Boundary terms in a cluster bound for the Hubbard model on the plaquette ladder at n = 1

Spin-½ electrons move on an infinite one-dimensional lattice with sites A, B, C and D in each cell. Each cell's bonds, with the far end's cell offset in brackets, are of three types:
  α (in plaquettes): A–B, C–D, with t = 1
  β (in plaquettes): A–C, B–D, with t = 1
  γ (between plaquettes): B–A(1), D–C(1), with t = 0.5
Each site has three bonds.

  H = −Σ_bonds t T_ij + Σ_sites (U/2) q_i²,

with T_ij = Σ_σ (c†_iσ c_jσ + h.c.) and q_i = n_i − 1. Here U = 5. There is n = 1 electron per site, and e is the ground-state energy per site.

Take the cluster A0 B0 C0 D0 A1 C1, with sites numbered 1 to 6 in that order. Sites are named by position, so B1 is site B of cell 1. Which equalities between the means of equivalent operators raise its lower bound on e most, once the weights of H's own terms are optimized?

Bounds are rounded outwards (lower ones down, upper ones up). Gaps and percentages come from the printed numbers.

Averaging a ground state over the lattice's symmetries keeps its energy and gives equivalent terms equal means. All sites are equivalent. So if a cluster operator h has the same total coefficient, for each type of term, as one cell of H, then 4e = ⟨h⟩, which is at least the lowest level λ of h over all sectors of particle number and Sᶻ. Particle–hole symmetry makes a chemical potential unnecessary. A cluster's means refer to the lowest state of h, or to a mixture if there are several. The cluster has the bonds α 12 34, β 13 24 56, γ 25 46. Equal weights give
  h = −(T_12 + T_34) − (2/3)(T_13 + T_24 + T_56) − 0.5(T_25 + T_46) + (5/3)(q_1² + q_2² + q_3² + q_4² + q_5² + q_6²),
and e ≥ −0.65785. The largest sector has 400 states. Some of the means that should agree are (uncertified)
  q_1² 0.180, q_2² 0.190, q_5² 0.136;
  T_13 0.293, T_24 0.198, T_56 1.185.
The optimized weights round to
  h = −2(T_12 + T_34)/2 − 0.59 T_13 − 1.39 T_24 − 0.02 T_56 − (T_25 + T_46)/2 + 2.59(q_1² + q_3²)/2 + 7.56(q_2² + q_4²)/2 − 0.15(q_5² + q_6²)/2.
With 0, 1, 2, … electrons the lowest levels are about 10.00, 4.51, 0.55, −0.86, −2.135, −2.117, −2.147, −2.117, −2.135, −0.86, 0.55, 4.51, 10.00. The proved minimum gives e ≥ −2.14663/4 ≥ −0.53666. A separate certificate, not shown, has less rounded coefficients, and its own minimum over all particle numbers gives −0.53662.

Upper bounds come from trial states. Uncorrelated sites, filled at random so as to minimize just the on-site terms, have energy 0. A Hartree–Fock state (local spins up to 0.43, hardly any net spin) gives e ≤ −0.41005. Matrix-product states of bond dimension 16, 40 and 100 give e ≤ −0.48085, −0.48746 and −0.48764. A gap is the distance from a lower bound to −0.48764, relative to the energy 0.48764 gained over the uncorrelated sites.

If operators F and G are equivalent in the lattice, a multiple of F − G may be added to h, and the best one forces ⟨F⟩ = ⟨G⟩. Below, operators are averaged over the permutations generated by (1 3)(2 4)(5 6). We write S_i for the spin at i, Y_ij = Σ_σ (c†_iσ c_jσ + h.c.)(n_i,−σ − n_j,−σ)² and S_ij = ½ c†_i σ c_j + h.c. (σ being the Pauli matrices). For the five types of operator whose means disagree most, among simple ones on up to three orbitals, imposing just the most violated relation gives
  S_5·S_26 − S_2·S_45, with mean 0.089: e ≥ −0.53377;
  S_2·S_4 − S_5·S_6, with mean 0.065: e ≥ −0.53587;
  Y_56 − Y_24, with mean 0.060: e ≥ −0.53583;
  S_1·S_23 − S_2·S_14, with mean 0.048: e ≥ −0.53485;
  q_5² S_2·S_4 − q_2² S_5·S_6, with mean 0.028: e ≥ −0.53444.
Each step below makes such trials and keeps the best, reoptimizing all coefficients. An arrow is a translation, and ~ another symmetry.
step | F | G | their sites | ⟨F⟩, ⟨G⟩ before | both after | lower bound | its rise as a share of the starting gap
1 | S_5·S_26 | S_2·S_45 | A1 B0 C1 ~ B0 D0 A1 | −0.024, −0.113 | −0.070 | −0.53377 | 5.8%
2 | S_1·S_23 | S_2·S_14 | A0 B0 C0 ~ B0 A0 D0 | −0.021, −0.059 | −0.047 | −0.53267 | 2.2%
3 | q_5² S_2·S_4 | q_2² S_5·S_6 | A1 B0 D0 ~ B0 A1 C1 | −0.016, −0.035 | −0.028 | −0.53168 | 2.0%
4 | S_1·S_3 | S_2·S_4 | A0 C0 ~ B0 D0 | −0.242, −0.270 | −0.260 | −0.53122 | 0.9%
5 | q_2² T_46 | q_5² T_46 | B0 D0 C1 ~ A1 D0 C1 | 0.115, 0.102 | 0.114 | −0.53077 | 0.9%
6 | q_5² S_4·S_6 | q_2² S_4·S_6 | A1 D0 C1 ~ B0 D0 C1 | −0.038, −0.047 | −0.046 | −0.53041 | 0.7%
7 | q_2² S_1·S_4 | q_1² S_2·S_3 | B0 A0 D0 ~ A0 B0 C0 | 0.004, −0.004 | 0.002 | −0.52823 | 4.5%
8 | q_1² q_3² | q_5² q_6² | A0 C0 → A1 C1 | 0.061, 0.056 | 0.060 | −0.52804 | 0.4%
9 | S_1·S_3 | S_5·S_6 | A0 C0 → A1 C1 | −0.257, −0.264 | −0.257 | −0.52802 | 0.04%

Optimizing the weights of H's terms imposes 4 relations and gives −0.53662. Whole families, with P_ij = c†_i↑ c†_i↓ c_j↓ c_j↑ + h.c., X_ij = Σ_σ (c†_iσ c_jσ + h.c.)(n_i,−σ − ½) and R_kij = c†_k↑ c†_k↓ (c_i↓ c_j↑ + c_j↓ c_i↑) + h.c., add to that:
family | more relations | lower bound | share of that gap closed
+ q_k² S_i·S_j | 6 | −0.53102 | 11%
+ S_k·S_ij | 2 | −0.53267 | 8.1%
+ Y_ij | 2 | −0.53532 | 2.7%
+ R_kij | 2 | −0.53550 | 2.3%
+ q_i² q_j² | 2 | −0.53578 | 1.7%
+ S_i·S_j | 2 | −0.53587 | 1.5%
+ q_k² T_ij | 4 | −0.53589 | 1.5%
+ q_k T_ij | 2 | −0.53599 | 1.3%
+ P_ij | 2 | −0.53637 | 0.5%
+ q_i q_j | 2 | −0.53643 | 0.4%
+ X_ij | 2 | −0.53646 | 0.3%
+ the families on up to two orbitals together | 12 | −0.53252 | 8.4%
+ the families on up to three orbitals together | 28 | −0.52759 | 18%
The first eight families' largest mismatches at the optimized weights are q_5² S_2·S_4 −0.009 against q_2² S_5·S_6 −0.037; S_5·S_26 −0.024 against S_2·S_45 −0.113; Y_56 0.603 against Y_24 0.543; R_123 0.119 against R_214 0.109; q_5² q_6² 0.075 against q_2² q_4² 0.056; S_2·S_4 −0.247 against S_5·S_6 −0.312; q_2² T_46 0.123 against q_5² T_46 0.111; q_2 T_14 −0.109 against q_1 T_23 −0.119.
The last row took 0.7 s from a warm start, and the nine chosen relations reach 95% of its gain over their starting point.

The gap 0.03995 of the best bound splits among the terms of H by the difference of their uncertified means:
term | coefficient per site | mean in the bound | in the best trial state | part of the gap
q_i² | 2.5 | 0.1648 | 0.1270 | −0.0945
T_ij on α bonds | −0.5 | 0.8483 | 0.7762 | 0.0361
T_ij on β bonds | −0.5 | 0.6727 | 0.7087 | −0.0180
T_ij on γ bonds | −0.25 | 0.7167 | 0.2510 | 0.1164

Result: −0.52759 ≤ e ≤ −0.48764, a gap of 8.2%. The lower bound comes from adding the families on up to three orbitals together, by a separate certificate that is not shown. The best mean-field energy found, −0.41005, is too high by 0.07759 to 0.11754.